The quadrupole moment Θ_xx of H₂SiNH₂⁺ from density matrices under an energy cap

H₂SiNH₂⁺ has the twofold axis z pointing from Si to N, and its two ends twisted by τ from the planar (yz) form. It has Si–H = 1.47 Å, Si–N = 1.65 Å, N–H′ = 1.02 Å, ∠HSiN = 117°, ∠H′NSi = 124° and τ = 0°. Ĥ is the Coulomb Hamiltonian of 8 electrons (16 more are frozen) in 8 orbitals: 2b₂² 7a₁² 3b₂² 2b₁² of Hartree–Fock (RHF) in cc-pVDZ, and the lowest 4 of the 6 virtual combinations closest to the STO-3G space. Its rounded integrals define a finite-basis problem, not the continuum one. Energies are in mEh, with totals counted from E(RHF) = −345.460 Eh. The Fock levels are 2b₂ −908 (58% on N), 7a₁ −814 (35% on N), 3b₂ −747 (59% on H), 2b₁ −677 (84% on N), 3b₁ −74 (85% on Si), 8a₁ 89 (47% on H), 9a₁ 240 (51% on Si) and 4b₂ 266 (41% on Si). Percentages are uncertified weights of orbitals on sets of like atoms and, below, of vectors in excitations i → a of the RHF determinant (only the largest are listed).

ψ is the lowest of 480 ¹A₁ states (in C₂v), and A is the quadrupole moment Θ_xx, ½Σq(3x² − r²) over all charges q, about the centre of nuclear charge (in ea₀²). Operators are projected on these states. Enclose ⟨A⟩ in ψ by semidefinite programs over the 337 elements of the one- and two-electron density matrices, given the electron number N, the spin S and an upper bound U on the energy. Bounds are rounded outwards. Widths are taken from the printed bounds; other table entries, intermediate steps and diagnostics use unrounded values.

The one-electron matrix of A has the rounded eigenvalues −1.59, 1.01, 1.37, 2.02, 2.29, 4.17, 5.74, 6.5, and the nuclei and frozen electrons add −26.52. Filling the unrounded ones from either end with 4 pairs gives A₋ = −20.9 ≤ A ≤ A₊ = 10.9. Shell by shell, RHF gives −26.517 (nuclei and frozen electrons) + 2×3.625 (2b₂) + 2×3.307 (7a₁) + 2×4.341 (3b₂) + 2×0.203 (2b₁) ≈ −3.56. Every state has ⟨O†O⟩ ≥ 0 for O ~ aa (D), a†a† (Q) and a†a (G), and ⟨O†O + OO†⟩ ≥ 0 for aaa (T1) and a†aa (T2). For O ~ a†a that keep its spin and spatial symmetry, the eigenstate ψ also obeys 7 Brillouin equations ⟨[Ĥ, O]⟩ = 0 (B) and, being the lowest, stability, ⟨[O†, [Ĥ, O]]⟩ ≥ 0 (St). So ⟨A⟩ lies between the extremes of A over all density matrices that pass these tests and have ⟨Ĥ⟩ ≤ U; no gap is needed. With U = −30.13, from full CI, verified dual solutions give these intervals, whose widths are in units of 0.175, the distance from RHF's −3.564 to the uncertified true −3.739:
conditions | largest block | seconds | energy ≥ | ⟨A⟩ | width
D and occupations ≤ 2 | 15 | 0.12 | −2130 | [−19.7, 10.3] | 170
DQ | 15 | 0.14 | −95 | [−6.8, −1.4] | 31
DQG | 22 | 0.27 | −37.0 | [−4.7, −2.8] | 11
DQG + B | 22 | 0.29 | −37.0 | [−3.98, −3.56] | 2.4
DQG + T1 + T2 | 144 | 5.8 | −30.28 | [−3.87, −3.61] | 1.5
DQG + T1 + T2 + B | 144 | 6.0 | −30.28 | [−3.769, −3.710] | 0.34

B removes 78% of the DQG width. It cannot raise the energy bound, since the relaxed set is closed under orbital rotations. T1 and T2 take the distance from that bound to U from 6.87 to 0.15, for which a square-root law predicts a width of 1.9×√(0.15/6.87) ≈ 0.28; it is 0.26. Keeping occupations between 0 and 2, DQG + B gives [−4.14, −3.52] without D, [−4.08, −3.51] without Q and [−5.5, −3.1] without G.

On states of this N and S, with the squares O†O sorted by O's spin, the DQG certificates read, with rounded multipliers, A + 4.7 ⪰ 0.0626(U − Ĥ) + squares, whose mean in ψ includes 46% from singlet G, 20% from triplet G and 18% from singlet D; and −2.8 − A ⪰ 0.0636(U − Ĥ) + squares, whose mean in ψ includes 45% from singlet G, 29% from triplet G and 12% from singlet D. DQG's extreme one-electron density matrices (uncertified) differ most in:
element | of A | at the minimum | in ψ | at the maximum
2b₁–3b₁ | 1.2 | −0.159 | −0.068 | 0.016
7a₁–8a₁ | 1.45 | −0.080 | −0.013 | 0.052
3b₂–4b₂ | 1.76 | −0.053 | 0.007 | 0.063
2b₂–4b₂ | 1.83 | −0.056 | 0.0005 | 0.058
The minimum has |⟨[Ĥ, O]⟩| = 110 for the rotation of 2b₂ into 4b₂, and a violated doublet T2 condition, led by a†(3b₁) a(3b₁) a(2b₁). The maximum has |⟨[Ĥ, O]⟩| = 110 for the rotation of 2b₂ into 4b₂, and a violated doublet T2 condition, led by a†(3b₂) a(3b₂) a(8a₁).

Looser caps give these intervals, beside the extremes over genuine states under the same cap:
cap U | all ¹A₁ states (uncertified) | DQG | DQG + B | DQG + B + St
none | – | [A₋, 10.9] | [−16.3, 6.9] | [−15.4, 5.2]
0 (RHF) | [−5.5, −1.9] | [−5.8, −1.7] | [−4.4, −3.2] | [−4.4, −3.2]
−29.1 (CISD) | [−4.08, −3.40] | [−4.7, −2.8] | [−3.99, −3.55] | [−3.99, −3.55]
−30.13 (full CI) | [−3.769, −3.710] | [−4.7, −2.8] | [−3.98, −3.56] | [−3.98, −3.56]

Under the RHF and CISD caps, DQG + B gives a narrower interval than perfect knowledge of which density matrices belong to states would. With no cap, B and St leave 65% of DQG's interval, and B alone 73%. The RHF value, −3.5641, is first excluded by DQG + T1 + T2, and DQG + T1 + T2 + B proves that correlation in this space lowers ⟨A⟩ by 0.145 to 0.205 ea₀². ⟨A⟩ is negative, as DQ is the first to prove.